Sturmian bounds for BeLiH₄¹⁰⁺ as a piece of the triangular lattice

Nuclei 1–6, of charges 1, 4, 3, 1, 1, 1, are fixed in the xy plane at (0,2), (2,2), (3,1), (3,3), (4,0) and (4,4), with x in units of 0.3 and y in units of 0.3√3. An electron in ℝ³, at distances r₁, …, r₆ from them, has H = −½Δ − 1/r₁ − 4/r₂ − 3/r₃ − 1/r₄ − 1/r₅ − 1/r₆ in atomic units. We enclose its ground energy E.

Bounds are rounded outwards (lower ones down, upper ones up), and the ratios Mv/v up for E's lower bound and down for its upper one. Gaps and percentages of −E come from the printed bounds.

The point group is Cs, and no two sites are equivalent. The table gives the distances Rᵢⱼ, the potential of the other charges Zⱼ, and ⟨H⟩ (rounded up) in each nucleus's own 1s orbital. Distances, overlaps and matrices are shown rounded, but used unrounded.
site | to 1 | to 2 | to 3 | to 4 | to 5 | to 6 | Σ Zⱼ/Rᵢⱼ | 1s energy
1 | 0 | 0.6 | 1.04 | 1.04 | 1.59 | 1.59 | 11.8 | −7.94
2 | 0.6 | 0 | 0.6 | 0.6 | 1.2 | 1.2 | 10.0 | −17.7
3 | 1.04 | 0.6 | 0 | 1.04 | 0.6 | 1.59 | 10.9 | −14.7
4 | 1.04 | 0.6 | 1.04 | 0 | 1.59 | 0.6 | 12.8 | −8.24
5 | 1.59 | 1.2 | 0.6 | 1.59 | 0 | 2.08 | 10.1 | −7.34
6 | 1.59 | 1.2 | 1.59 | 0.6 | 2.08 | 0 | 8.00 | −6.73
Site 2 gives E ≤ −17.7, and merging all 11 units of charge gives E ≥ −60.5.

In the inner product of −½Δ + k²/2, k/rᵢ = Σₙ Pᵢₙ/n, where Pᵢₙ projects on the n² Sturmians of shell n about site i (hydrogen orbitals, all with exponent k). So H ≥ −k²/2 exactly when K = Σ ZᵢPᵢₙ/n is at most k (Birman–Schwinger). Past shell N, replacing 1/n by 1/(N+1) raises K and gives a lower bound on E, while replacing it by 0 gives an upper bound. As Σₙ Pᵢₙ = 1, either leaves a finite matrix.

For N = 1, K ≤ 5.5 + ½Σ ZᵢPᵢ₁, and that sum's nonzero eigenvalues are those of Mᵢⱼ = S(Rᵢⱼ)Zⱼ, with the overlap S(R) = (1+kR)e^(−kR). For a positive v, the top one lies between the least and greatest (Mv)ᵢ/vᵢ (Collatz–Wielandt). At k = 7.6, S(0.6) = 0.058, S(1.04) = 0.0033, S(1.2) = 0.0011 and the rest are under 0.0005. Here are M and a v:
M | 1 | 2 | 3 | 4 | 5 | 6 | v | Mv/v
1 | 1 | 0.233 | 0.010 | 0.003 | <0.001 | <0.001 | 1 | 1.479
2 | 0.058 | 4 | 0.175 | 0.058 | 0.001 | 0.001 | 2 | 4.147
3 | 0.003 | 0.233 | 3 | 0.003 | 0.058 | <0.001 | 1 | 3.531
4 | 0.003 | 0.233 | 0.010 | 1 | <0.001 | 0.058 | 1 | 1.537
5 | <0.001 | 0.004 | 0.175 | <0.001 | 1 | <0.001 | 1 | 1.184
6 | <0.001 | 0.004 | <0.001 | 0.058 | <0.001 | 1 | 1 | 1.068
So K ≤ 5.5 + 4.147/2 ≤ 7.6, and E ≥ −28.88.
For the upper bound, K ≥ Σ ZᵢPᵢ₁. At k = 4.5, S(0.6) = 0.249, S(1.04) = 0.053, S(1.2) = 0.029, S(1.59) = 0.0064 and S(2.08) = 0.00090. Here are M and a v:
M | 1 | 2 | 3 | 4 | 5 | 6 | v | Mv/v
1 | 1 | 0.995 | 0.159 | 0.053 | 0.006 | 0.006 | 1 | 6.501
2 | 0.249 | 4 | 0.746 | 0.249 | 0.029 | 0.029 | 5 | 4.547
3 | 0.053 | 0.995 | 3 | 0.053 | 0.249 | 0.006 | 3 | 4.692
4 | 0.053 | 0.995 | 0.159 | 1 | 0.006 | 0.249 | 1 | 6.501
5 | 0.006 | 0.116 | 0.746 | 0.006 | 1 | 0.001 | 0 | –
6 | 0.006 | 0.116 | 0.019 | 0.249 | 0.001 | 1 | 0 | –
So K reaches 4.547 ≥ 4.5, and E ≤ −10.125.

More shells, with k tuned, give these bounds in interval arithmetic. Only functions invariant under Cs are needed, as the ground state is positive.
N | functions | tail 11/(N+1) | lower | upper | gap/(−E) | time
1 | 6 | 11/2 | −28.4 | −10.5 | 98% | 30 ms
2 | 24 | 11/3 | −21.4 | −13.7 | 42% | 20 ms
3 | 60 | 11/4 | −19.5 | −15.9 | 20% | 40 ms
4 | 120 | 11/5 | −18.9 | −17.0 | 10% | 40 ms
6 | 336 | 11/7 | −18.46 | −17.94 | 2.9% | 90 ms
8 | 720 | 11/9 | −18.37 | −18.13 | 1.3% | 0.4 s
11 | 1716 | 11/12 | −18.316 | −18.218 | 0.54% | 2.8 s
From N = 6 to 11 the gap falls like N^−2.8. The upper bound passes site 2's −17.7 by N = 6. An uncertified Ritz calculation in 321 Gaussians gives −18.279.

A cut only misprices the weight beyond it. Here, uncertified, are the N = 11 trial state's weights ⟨Pᵢₙ⟩ in percent, the Gaussians' ⟨1/rᵢ⟩ = −∂E/∂Zᵢ, and the same derivative of the N = 2 lower bound.
site | n=1 | 2 | 3 | 4 | 5 | 6 | 7 | n>7 | ⟨1/rᵢ⟩ | at N=2
1 | 3.3 | 20.0 | 39.1 | 22.8 | 5.9 | 2.7 | 1.5 | 4.7 | 1.50 | 2.08
2 | 77.0 | 17.2 | 3.7 | 1.1 | 0.4 | 0.2 | 0.1 | 0.3 | 3.86 | 5.43
3 | 20.2 | 29.2 | 29.4 | 10.6 | 3.8 | 1.9 | 1.2 | 3.7 | 2.13 | 2.51
4 | 3.8 | 20.8 | 38.7 | 21.9 | 5.9 | 2.7 | 1.5 | 4.7 | 1.52 | 2.08
5 | 0.4 | 3.6 | 13.9 | 24.8 | 23.2 | 12.4 | 5.9 | 15.8 | 0.958 | 1.92
6 | <0.1 | 0.6 | 4.4 | 16.4 | 28.5 | 21.6 | 9.2 | 19.3 | 0.797 | 1.90
So ⟨−½Δ⟩ ≈ −18.28 + 1.50 + 4×3.86 + 3×2.13 + 1.52 + 0.958 + 0.797 ≈ 8.3. Cutting only some sites from 8 shells to 2 drops the lower bound from −18.37 to −19.06 for {6} (3.8% of −E), −18.94 for {5} (3.1%), −18.90 for {3} (2.9%), −18.59 for {1} (1.2%), −18.59 for {4} (1.2%) and −18.44 for {2} (0.38%).

Changing the charge of {5}, at N = 8:
charge | E
0.25 | [−17.64, −17.45]
0.5 | [−17.88, −17.67]
0.75 | [−18.12, −17.90]
1 | [−18.37, −18.13]
1.25 | [−18.61, −18.36]
1.5 | [−18.86, −18.60]
E is concave in it, with slope −⟨1/r₅⟩. So the chords from 1 to 0.25 and 1.5 prove 0.65 ≤ ⟨1/r₅⟩ ≤ 1.46.